The best shape of cluster for the Kondo lattice model on the simple cubic lattice at n = 1/2

Spin-½ electrons move on an infinite three-dimensional lattice. Each site i also has a localized spin ½, labelled i′. The bond vectors, in the lattice basis, are (1,0,0), (0,1,0), (0,0,1). Each site has six bonds.

  H = −Σ_bonds t T_ij + Σ_sites J_K S_i·S_i′,

with T_ij = Σ_σ (c†_iσ c_jσ + h.c.), n_i = n_i↑ + n_i↓ and S_i the spin at i. Here t = 1 and J_K = 1.5. There are n = 1/2 electrons per site, and e is the ground-state energy per site.

Which of these clusters of four sites gives the highest lower bound on e? Sites are named by position, so 100 is the site at (1,0,0).
  (a) 000 001 010 101
  (b) 000 001 010 100
  (c) 000 001 010 011

Bounds are rounded outwards (lower ones down, upper ones up), and a tiny safety margin can shift even round values. Gaps come from the printed numbers.

Averaging a ground state over the lattice's symmetries keeps its energy and gives equivalent terms equal means. So if a cluster operator h has the same total coefficient, for each type of term, as one cell of H − μ Σ n_i, then e − 0.5μ = ⟨h⟩, which is at least the lowest level λ of h over all sectors of particle number and Sᶻ. Each bound has its own best μ, and a cluster's means refer to a mixture of the lowest states of h with the right density. A cell has three bonds, so with the sites numbered as listed, equal weights are:
cluster | bonds | shape | weight of a bond | of a site
(a) | 12 13 24 | path | 1 | 1/4
(b) | 12 13 14 | star | 1 | 1/4
(c) | 12 13 24 34 | 4-ring | 3/4 | 1/4

Upper bounds come from trial states. Uncorrelated sites, filled at random so as to minimize just the on-site terms, have energy −0.5625. A Fermi sea among frozen local spins (hardly any net spin) gives e ≤ −1.5937. Separate rods holding 1/2 of the bonds, in matrix-product states of bond dimension 50, give e ≤ −1.2858. A gap is the distance from a lower bound to −1.5937, relative to the energy −0.5625 + 1.5937 = 1.0312 gained over the uncorrelated sites.

Each bound is at its best μ. N lists the particle numbers in one optimal mixture, with uncertified probabilities.
cluster | equal weights | optimized weights | gap | N | seconds
(a) | −3.2812 | −3.0434 | 141% | 2 | 0.3
(b) | −3.4875 | −3.0306 | 139% | 2 | 0.2
(c) | −3.0426 | −3.0426 | 141% | 2 | 0.2

Cluster (b) is best after optimization, while with equal weights (c) is best. More bonds do not settle it: (c) has 4, against 3 in (b). Reweighting helps (b) most, by 0.4569.

The weights of (a), at μ = −5, round to
  h = −1.63 T_12 − 1.37(T_13 + T_24)/2 + 1.5(S_1·S_1′ + S_2·S_2′)/2 + 4.15(n_1 + n_2)/2 + 0.85(n_3 + n_4)/2.
With 0, 1, 2, … electrons the lowest levels are about 0.00, −0.48, −0.543, −0.28, 0.03, 0.95, 2.24, 5.77, 10.00. The proved minimum gives e ≥ −0.5435 − 5 × 0.5 = −3.0435. A separate certificate, not shown, has less rounded coefficients, and its own minimum over all particle numbers gives −3.0434.

For (b), at μ = −5, h is the sum over rows of the coefficient times the average of the operators.
operators | equal share | mean at equal shares (uncertified) | optimized coefficient, rounded
S_i·S_i′, total 1.5:
  S_1·S_1′ | 1/4 | −0.03 | 0.95
  S_2·S_2′, S_3·S_3′, S_4·S_4′ | 3/4 | −0.03 | 0.55
n_i, total 5:
  n_1 | 1/4 | 0.99 | 2.77
  n_2, n_3, n_4 | 3/4 | 0.34 | 2.23
The terms that leave no choice add −3(T_12 + T_13 + T_14)/3.
The levels are about 0.00, −0.46, −0.531, 0.07, 0.75, 1.57, 2.45, 5.68, 10.00. The proved minimum gives e ≥ −0.5306 − 5 × 0.5 = −3.0306. Equal weights let ⟨n_1⟩ exceed ⟨n_2⟩ by 0.65, and the optimum brings both to about 0.50.

The gap 1.4369 of (b) splits among the terms of H by the difference of their uncertified means:
term | coefficient per site | mean in the bound | in the best trial state | part of the gap
T_ij | −3 | 0.9882 | 0.5140 | 1.423
S_i·S_i′ | 1.5 | −0.0439 | −0.0346 | 0.014

Two shapes can share H, each adding its own λ. Pairing (b) with (a) or (c) gains nothing at this precision.

Result: −3.0306 ≤ e ≤ −1.5937, a gap of 139%. The lower bound comes from cluster (b), as worked above.

With J_K set to zero, the optimized bounds become (a) −3.0001, (b) −3.0001 and (c) −3.0001, so now (a), (b) and (c) tie for best.